A ground-state bootstrap for the transverse-field Ising ladder

Each cell n ∈ ℤ has two spins ½, with Pauli matrices (Xₙ, Yₙ, Zₙ) and (X′ₙ, Y′ₙ, Z′ₙ), and

H = Σₙ [−XₙXₙ₊₁ − X′ₙX′ₙ₊₁ − XₙX′ₙ − 1.5 (Zₙ + Z′ₙ)].

Without a trial state, bound ⟨Z′ₙZₙ₊₁⟩ and the energy per cell, e, in every translation-invariant ground state.

Bounds are rounded outwards (lower ones down, upper ones up). Widths and percentages come from the printed bounds.

A ground state is stationary and no local operator A can lower its energy, so ⟨[H, A]⟩ = 0 and ⟨A†[H, A]⟩ ≥ 0. For example,

[H, Xₙ] = 2i(−1.5Yₙ),
[H, Zₙ] = 2i(YₙX′ₙ + Xₙ₋₁Yₙ + YₙXₙ₊₁),
[H, X′ₙ] = 2i(−1.5Y′ₙ),
[H, Z′ₙ] = 2i(XₙY′ₙ + X′ₙ₋₁Y′ₙ + Y′ₙX′ₙ₊₁).

A semidefinite program over locally translation-invariant density matrices on five spins (ordered 1, 1′, 2, …) gives only ⟨Z′ₙZₙ₊₁⟩ ≥ −1. Each line adds one equation, or the real part of one inequality, rescaled and with its strings translated to the origin. It was picked for its gain and brevity, from up to 12 violated ones tried at that step. Its value at the previous optimum and the program's new bound follow.
- A = 2X′₁ + iY′₁ + 2X′₁Z₂: ⟨12Z₁ − 27Z′₁ − 10X₁X′₁ − 24Z′₁Z₂ − 16X₁X₂ − 4X′₁X′₂⟩ ≤ −12 (was 24.00), and still ⟨Z′ₙZₙ₊₁⟩ ≥ −1.
- A = 2X₂ + iY₂ + Z′₁X₂: ⟨9Z₁ − 3Z′₁ + 2X₁X′₁ + 6Z′₁Z₂ + 2X₁X₂ + 2X′₁X′₂⟩ ≥ 6 (was −17.17), and now ⟨Z′ₙZₙ₊₁⟩ ≥ −0.345.
- A = 2X′₁ + iY′₁: ⟨15Z′₁ + 2X₁X′₁ + 4X′₁X′₂⟩ ≥ 12 (was 4.89), and now ⟨Z′ₙZₙ₊₁⟩ ≥ −0.008.
- A = 2X₁ + iY₁: ⟨15Z₁ + 2X₁X′₁ + 4X₁X₂⟩ ≥ 12 (was 9.92), and now ⟨Z′ₙZₙ₊₁⟩ ≥ 0.131.

Starting afresh from ⟨Z′ₙZₙ₊₁⟩ ≤ 1:
- A = 2X′₁X₂ + iY′₁X₂: ⟨15Z₁ + 15Z′₁ + 2X₁X′₁ − 12Z′₁Z₂ + 4X′₁X′₂⟩ ≥ 12 (was −12.00), and still ⟨Z′ₙZₙ₊₁⟩ ≤ 1.
- A = X₁Y₂: ⟨2Z₁ − 3X₁X₂ + 3Y₁Y₂ + 2X₁Z₂X′₂ + 2X₁Z₂X₃⟩ = 0 (was 1.65), and now ⟨Z′ₙZₙ₊₁⟩ ≤ 0.969.
- A = Z′₁ − X₁X′₁ − iX₁Y′₁: ⟨6Z₁ + 8Z′₁ + 7X₁X′₁ − 3Y₁Y′₁ − 6Z₁Z′₁ − 4X′₁X₂ + 8X′₁X′₂ − 4X₁X′₂ + 2X′₁X₂Z′₂ + 2X₁Z′₁X′₂⟩ ≥ 10 (was 5.90), and now ⟨Z′ₙZₙ₊₁⟩ ≤ 0.943.
- A = X′₁Y₂: ⟨3X′₁X₂ − 3Y′₁Y₂ − 2X₁X′₁Z₂ − 2X′₁Z₂X′₂ − 2X′₁Z₂X₃⟩ = 0 (was −3.03), and now ⟨Z′ₙZₙ₊₁⟩ ≤ 0.936.

Starting afresh from e ≤ 3.866:
- A = X′₁X₂ + iY′₁X₂ − 2Y′₁Y₂: ⟨15Z₁ + 15Z′₁ + 9X₁X′₁ − 9Z′₁Z₂ + 8X₁X₂ + 10X′₁X′₂ − 4X₁X′₁Z₂ − 4X′₁Z₂X′₂ − 4X′₁X′₂Z₃⟩ ≥ 9 (was −45.41), and now e ≤ 0.380.
- A = X′₁ + 2iY′₁ + 2iY′₁Z₂: ⟨12Z₁ − 27Z′₁ − 24X₁X′₁ − 24Z′₁Z₂ − 16X₁X₂ − 32X′₁X′₂ − 16X₁X′₁Z₂ − 16X′₁Z₂X′₂ − 16X′₁X′₂Z₃⟩ ≤ −12 (was 68.26), and now e ≤ 0.147.
- A = 2X₁ + iY₁: ⟨15Z₁ + 2X₁X′₁ + 4X₁X₂⟩ ≥ 12 (was −15.20), and now e ≤ −1.046.

The state may be averaged over complex conjugation and over the Pauli strings that commute with H, which settles many equations. With the remaining ones that fit the window (for single strings A within it), and the inequalities of all A on k adjacent spins, the bounds are as follows. Widths are those of e, relative to the estimate |e| ≈ 3.77756 from the trial state below.

spins | k | equations | ⟨Z′ₙZₙ₊₁⟩ | e | width / |e| | time
4 | 1 | 2 | 0.089 to 0.980 | −3.940 to −3.002 | 25% | 0.1 s
5 | 2 | 16 | 0.257 to 0.792 | −3.8505 to −3.171 | 18% | 0.6 s
6 | 3 | 80 | 0.291 to 0.759 | −3.827 to −3.318 | 13% | 10 s

A matrix-product state of bond dimension 16 has ⟨Z′ₙZₙ₊₁⟩ = 0.3050 and proves e ≤ −3.77756. On five spins:

conditions | ⟨Z′ₙZₙ₊₁⟩
equations only | −0.954 to 0.908
equations, k = 1 | 0.232 to 0.836
equations, k = 2 | 0.257 to 0.792
e ≤ −3.77756 only | 0.181 to 0.712
equations, k = 2, e ≤ −3.77756 | 0.265 to 0.544

On five spins positivity alone gives e ≥ −3.8660, and commutators raise that to −3.8505, closing about 18% of its gap to −3.77756. Without a trial state, the best bounds are 0.291 ≤ ⟨Z′ₙZₙ₊₁⟩ ≤ 0.759 and −3.827 ≤ e ≤ −3.318. They come from the first table's row for six spins. The programs' certificates are not printed.